Bounds on the lowest ²A₁ and ⁴B₂ levels of HeH₃²⁺ (triangle with a tail, R = 1.5 bohr)

Three electrons move in the continuum around fixed nuclei: H(1), H(2) and H(3) form an equilateral triangle of side R, and He is a distance R beyond H(3), on the line from the triangle's centre, where R = 1.5. In atomic units Ĥ = h₁ + h₂ + h₃ + 1/r₁₂ + 1/r₁₃ + 1/r₂₃, with h = −∇²/2 − 1/r_H(1) − 1/r_H(2) − 1/r_H(3) − 2/r_He. Energies omit the nuclear repulsion, 3·1/1.5 + 2/1.5 + 2·2/2.898 ≈ 4.714. The point group is C2v, with H(1) at (0, 0.75, −1.38), H(2) at (0, −0.75, −1.38), H(3) at (0, 0, −0.08) and He at (0, 0, 1.42). In each of the sectors ²A₁ (totally symmetric) and ⁴B₂ (transforming like y), the levels are E₀ ≤ E₁ ≤ …, with each multiplet counted once. Enclose E₀.

Bounds are rounded outwards (lower ones and ρ down, upper ones up). Percentage gaps come from the printed numbers.

The simplest bound unites the centres. With the hydrogen-like g_A = −∇²/2 − 5/r_A, h = (1/5)g_H(1) + (1/5)g_H(2) + (1/5)g_H(3) + (2/5)g_He, so dropping the repulsion and filling each g's shells gives at least −28.125 for doublets (1s² 2s) and −18.75 for quartets (1s 2s 2p). The states of h below −0.64 are counted by the eigenvalues above 1 of its Birman–Schwinger kernel. Expanding that in 2024 Sturmians, with a bound on the rest, shows that eigenvalue number 28 is at most 0.966, so there are only 27: 12×a₁ + 6×b₂ + 6×b₁ + 3×a₂. Gaussian orbitals |i⟩ approximate those, and 2×b₂ + 2×b₁ + 3×a₁ more allow for correlation. Bounds on their residuals prove h ≥ Σ eᵢ|i⟩⟨i| − 0.64(1 − P), where P projects on all 34. These are the main ones used below, with their radius about the centre of charge, their mean inverse distance from each kind of centre (which shows where they sit) and their e:

orbital | √⟨r²⟩ | ⟨1/r_H(1)⟩ | ⟨1/r_H(3)⟩ | ⟨1/r_He⟩ | e
1a₁ | 1.44 | 0.42 | 0.88 | 1.75 | −3.464
2a₁ | 1.49 | 0.86 | 0.99 | 0.76 | −2.811
1b₂ | 1.90 | 0.73 | 0.65 | 0.45 | −1.921
3a₁ | 1.88 | 0.75 | 0.92 | 0.65 | −1.907
1b₁ | 2.0 | 0.47 | 0.64 | 0.55 | −1.756
2b₂ | 2.3 | 0.53 | 0.51 | 0.57 | −1.460
4a₁ | 2.7 | 0.36 | 0.47 | 0.53 | −1.406
1a₂ | 2.9 | 0.37 | 0.41 | 0.36 | −1.096
3b₂ | 3.8 | 0.34 | 0.36 | 0.30 | −0.983

Without repulsion a configuration has its bare energy, the sum of its e. Bazley's projection restores part of the repulsion: by Cauchy–Schwarz, 1/r₁₂ is at least the operator that is (Q r₁₂ Q)⁻¹ on a set Q of orbital pairs and 0 elsewhere. One use of it is to split Ĥ into pairs, as half the sum of hᵢ + hⱼ + 2/rᵢⱼ. Each term is then above −5.393 (³A₁) as a triplet and −5.501 (¹A₁) as a singlet. That gives (3/4)(−5.393 − 5.501) ≥ −8.171 for doublets, which have on average 3/2 pairs of each kind, and (3/2)(−5.393) ≥ −8.090 for quartets, whose three pairs are all triplets. With the three projected repulsions kept together, a state with an electron outside P is only known to lie above the other two electrons' bound plus that electron's −0.64. That is a ceiling on the bounds, at −6.087 − 0.64 = −6.727 for doublets and −5.817 − 0.64 = −6.457 for quartets. With all pairs in Q, the sectors with the lowest bounds are:

sector | lowest configuration | bare | configurations | E₀ ≥
²A₁ | (1a₁)² 2a₁ | −3.464 − 3.464 − 2.811 = −9.739 | 3559 | −7.841
²B₂ | (1a₁)² 1b₂ | −3.464 − 3.464 − 1.921 = −8.849 | 3272 | −7.137
²B₁ | (1a₁)² 1b₁ | −3.464 − 3.464 − 1.756 = −8.684 | 3272 | −6.935
²A₂ | (1a₁)² 1a₂ | −3.464 − 3.464 − 1.096 = −8.024 | 2987 | ceiling
⁴B₂ | 1a₁ 2a₁ 1b₂ | −3.464 − 2.811 − 1.921 = −8.196 | 1504 | −6.859
⁴A₁ | 1a₁ 2a₁ 3a₁ | −3.464 − 2.811 − 1.907 = −8.182 | 1532 | −6.783
⁴B₁ | 1a₁ 2a₁ 1b₁ | −3.464 − 2.811 − 1.756 = −8.031 | 1504 | −6.683
⁴A₂ | 1a₁ 2a₁ 1a₂ | −3.464 − 2.811 − 1.096 = −7.371 | 1444 | ceiling

The next bare energies in ²A₁ are 1a₁ (2a₁)² at −9.086, (1a₁)² 3a₁ at −8.835 and (1a₁)² 4a₁ at −8.334. The next bare energies in ⁴B₂ are 1a₁ 2a₁ 2b₂ at −7.735, 1a₁ 1b₂ 3a₁ at −7.292 and 1a₁ 2a₁ 3b₂ at −7.258. With Q limited to pairs of the lowest orbitals (40 s in all), the ceiling and the first two levels' bounds are:

orbitals | ²A₁ ceiling | E₀ ≥ | E₁ ≥ | ⁴B₂ ceiling | E₀ ≥ | E₁ ≥
2 | −6.786 | −8.054 | −7.966 | −6.490 | −7.772 | −7.311
3 | −6.785 | −8.053 | −7.964 | −6.490 | −7.311 | −6.935
4 | −6.776 | −7.934 | −7.543 | −6.471 | −7.292 | −6.919
6 | −6.773 | −7.928 | −7.540 | −6.471 | −6.901 | −6.815
9 | −6.760 | −7.905 | −7.475 | −6.467 | −6.888 | −6.811
13 | −6.758 | −7.900 | −7.468 | −6.465 | −6.881 | −6.703
27 | −6.753 | −7.890 | −7.458 | −6.464 | −6.874 | ceiling
30 | −6.746 | −7.878 | −7.446 | −6.462 | −6.869 | ceiling
34 | −6.727 | −7.841 | −7.421 | −6.457 | −6.859 | ceiling

For a normalized ψ of K symmetrized correlated Gaussians, λ = ⟨Ĥ⟩ is an upper bound and r = (Ĥ − λ)ψ is the residual. If λ < ρ ≤ E₁, then (Ĥ − E₀)(Ĥ − ρ) ≥ 0, which gives Temple's E₀ ≥ λ − ‖r‖²/(ρ − λ). Even with half its kinetic energy, h is certified to stay above −6.1. So with T the electrons' kinetic energy and any s > 0, Ĥ + c ≥ (T + s)/2 for c = 18.3 + s/2. Dividing the product by Ĥ + c discounts the residual's short wavelengths, and gives the weighted bound E₀ ≥ λ − μ(ρ + c)/(ρ − λ) for a certified μ ≥ 2⟨r|(T + s)⁻¹|r⟩. Both norms are rounded up far enough to cover the rounding of λ.

²A₁ has ρ = −7.421, s = 5 and c = 20.8:

K | λ | ‖r‖² | μ | Temple's bound | weighted bound | seconds
4 | −7.551 | 6.84 | 0.259 | −60.2 | −34.207 | 0.2
8 | −7.660 | 5.03 | 0.122 | −28.8 | −14.490 | 0.4
16 | −7.719 | 3.70 | 0.0596 | −20.2 | −10.395 | 1.1
32 | −7.747 | 2.25 | 0.0207 | −14.65 | −8.597 | 4.6
64 | −7.756 | 1.33 | 0.00669 | −11.73 | −8.024 | 15
128 | −7.7592 | 0.726 | 0.00161 | −9.91 | −7.8229 | 59
256 | −7.7598 | 0.355 | 0.000392 | −8.81 | −7.7753 | 230

In the last row ρ − λ = 0.3388, so the weighted bound subtracts 0.000392·13.379/0.3388 ≤ 0.0155.

⁴B₂ has ρ = −6.457, s = 5 and c = 20.8:

K | λ | ‖r‖² | μ | Temple's bound | weighted bound | seconds
4 | −6.722 | 4.24 | 0.109 | −22.8 | −12.622 | 0.2
8 | −6.779 | 3.42 | 0.0654 | −17.5 | −9.693 | 0.4
16 | −6.813 | 2.51 | 0.0296 | −13.87 | −8.006 | 1.3
32 | −6.826 | 1.80 | 0.0124 | −11.71 | −7.308 | 4.1
64 | −6.831 | 0.913 | 0.00392 | −9.28 | −6.982 | 14
128 | −6.8331 | 0.513 | 0.00110 | −8.20 | −6.8751 | 53
256 | −6.8336 | 0.274 | 0.000282 | −7.562 | −6.8444 | 220

In the last row ρ − λ = 0.3766, so the weighted bound subtracts 0.000282·14.343/0.3766 ≤ 0.0108.

Here are the lower bounds together. In brackets is each one's gap to the best upper bound, relative to the ionization energy (the ion's ground energy, from a separate trial function, less this level's upper bound: −6.054 + 7.759 = 1.705 for ²A₁) and the mean electron repulsion (1.275 for ⁴B₂).

method | ²A₁ | ⁴B₂
united centres | −28.125 (1194%) | −18.75 (935%)
bare | −9.739 (116%) | −8.196 (107%)
pairs | −8.171 (24%) | −8.090 (99%)
Bazley, 34 orbitals | −7.841 (4.8%) | −6.859 (2.0%)
Temple | −8.81 (62%) | −7.562 (57%)
weighted | −7.7753 (0.91%) | −6.8444 (0.85%)
E₀ ∈ | [−7.7753, −7.7598] | [−6.8444, −6.8336]

⁴B₂ − ²A₁ is in [0.9154, 0.9417], and the first row whose bound on ⁴B₂ proves that order is "Bazley, 34 orbitals". Adding at least 4.713 for the centres puts ²A₁ above −3.063, at least 0.284 above separated ground-state He + H + H⁺ + H⁺ (at most −(2 − 5/16)² − 1/2 ≤ −3.347, by a screened 1s² trial function). Adding at least 4.713 for the centres puts ⁴B₂ above −2.132, at least 0.868 above separated ground-state He⁺ + H + H + H⁺ (−2 − 1/2 − 1/2 = −3). The lowest doublet is ²A₁, as the same methods give ²B₂ ≥ −7.137, ²B₁ ≥ −6.935 and at least −6.727 in every other sector. The lowest quartet is ⁴B₂, as the same methods give ⁴A₁ ≥ −6.783, ⁴B₁ ≥ −6.683 and at least −6.457 in every other sector. The last trial functions have these means, which are not bounds (Σ runs over the electrons or their pairs, and equivalent centres are averaged):

state | kinetic energy | r₁₂ | Σ1/rᵢⱼ | Σ1/r_H(1) | Σ1/r_H(3) | Σ1/r_He
²A₁ | 3.812 | 2.24 | 1.764 | 1.858 | 2.538 | 3.540
⁴B₂ | 3.835 | 2.68 | 1.275 | 2.008 | 2.259 | 2.834